Three spinless fermions in a harmonic trap with a barrier, in one dimension

Three spinless fermions (ħ = m = 1) move in the continuum on the whole line, in the potential v(x) = 0.125x² + 2 exp(−(x − 0.5)²/0.25). They have the Rydberg-dressed repulsion w(r) = 0.5/[1 + r⁶]. E is the lowest level, and E′ the second level.

Bounds, including those on orbital energies, are rounded outwards (lower ones down, upper ones up). Gaps come from the printed numbers.

Cutting the line at ±8 with Neumann conditions can only lower E, and v ≥ 8.000 outside. With one, two or three particles out there, their repulsion dropped and the rest bounded as below, the energy is at least 1.526 + 8.000 = 9.526, 0.560 + 2 × 8.000 = 16.560 or 3 × 8.000 = 24.000. So a lower bound for |x| < 8 holds on the whole line, up to 9.526.

Inside the cuts, orbitals 1 to 5 have energies of at least 0.560, 0.952, 1.435, 1.965, 2.364. Dropping w gives E ≥ 0.560 + 0.952 + 1.435 = 2.947.

A preliminary trial state gives E ≤ 3.07. Bazley's inequality w ≥ P[P(w + c)⁻¹P]⁻¹P − c holds for any projection P and shift c > 0. If P keeps the orbital products with energy under the cutoff 3.07 + 3c, all others stay at or above 3.07, and a finite matrix gives the bound. Projected singly, the pairs in the orbitals (1,2,3), even or odd under exchange, would trade means for harmonic means:
pair | number | ⟨w⟩ | 1/⟨1/(w + 0.2)⟩ − 0.2
(1,2) odd | 1 | 0.043 − 0.028 ≈ 0.015 | 0.009
(1,3) odd | 1 | 0.175 − 0.094 ≈ 0.081 | 0.044
(2,3) odd | 1 | 0.057 − 0.031 ≈ 0.026 | 0.013
First order is about 2.947 + 0.015 + 0.081 + 0.026 ≈ 3.069. The cutoff 3.67 keeps two states and gives 3.015. The best trial state's main configurations in the first eight orbitals have these uncertified weights.
orbitals | energy | in that matrix's lowest state | in the best trial state
(1,2,3) | 0.560 + 0.952 + 1.435 = 2.947 | 0.9998 | 0.9940
(1,2,5) | 0.560 + 0.952 + 2.364 = 3.876 | left out | 0.0021
(1,3,4) | 0.560 + 1.435 + 1.965 = 3.960 | left out | 0.0012
(1,2,4) | 0.560 + 0.952 + 1.965 = 3.477 | 0.0002 | 0.0007
(2,3,5) | 0.952 + 1.435 + 2.364 = 4.751 | left out | 0.0004
(2,3,4) | 0.952 + 1.435 + 1.965 = 4.352 | left out | 0.0003
all others | – | under 0.0005 | 0.0013

Rayleigh–Ritz with walls at ±8 gives upper bounds, and gaps are relative to w's effect, 0.114.
c | cutoff | Neumann states | lower | upper | gap | time
0.2 | 3.67 | 2 | 3.015 | 3.070 | 48% | 30 ms
0.5 | 4.57 | 7 | 3.039 | 3.066 | 24% | 40 ms
1 | 6.07 | 23 | 3.053 | 3.064 | 9.6% | 40 ms
2 | 9.07 | 102 | 3.0594 | 3.0616 | 1.9% | 60 ms
3 | 12.07 | 285 | 3.06067 | 3.06119 | 0.46% | 80 ms
5 | 18.07 | 971 | 3.060990 | 3.061072 | 0.072% | 0.44 s
At the fixed cutoff 12.07, c = 0.15 gives 3.05479, c = 1.5 gives 3.06020, c = 3 gives 3.06067 and c = 3.3 gives only the omitted states' 12.07 − 3 × 3.3 = 2.17. Altogether 3.060990 ≤ E ≤ 3.061072.

The same method encloses the other states.
state | bound without w (inside the cuts) | main orbitals and weight | lower | upper | minus E
second level | 3.477 | (1,2,4), 99% | 3.597708 | 3.597794 | [0.536636, 0.536804]
third level | 3.876 | (1,2,5), 99% | 3.990947 | 3.991029 | [0.929875, 0.930039]

Other repulsions give:
w | E | E′ − E
0.05/[1 + r⁶] | [2.95954, 2.95956] | [0.53067, 0.53071]
0.125/[1 + r⁶] | [2.97745, 2.97750] | [0.53165, 0.53175]
0.25/[1 + r⁶] | [3.00632, 3.00648] | [0.53321, 0.53354]
0.75/[1 + r⁶] | [3.11085, 3.11184] | [0.53896, 0.54105]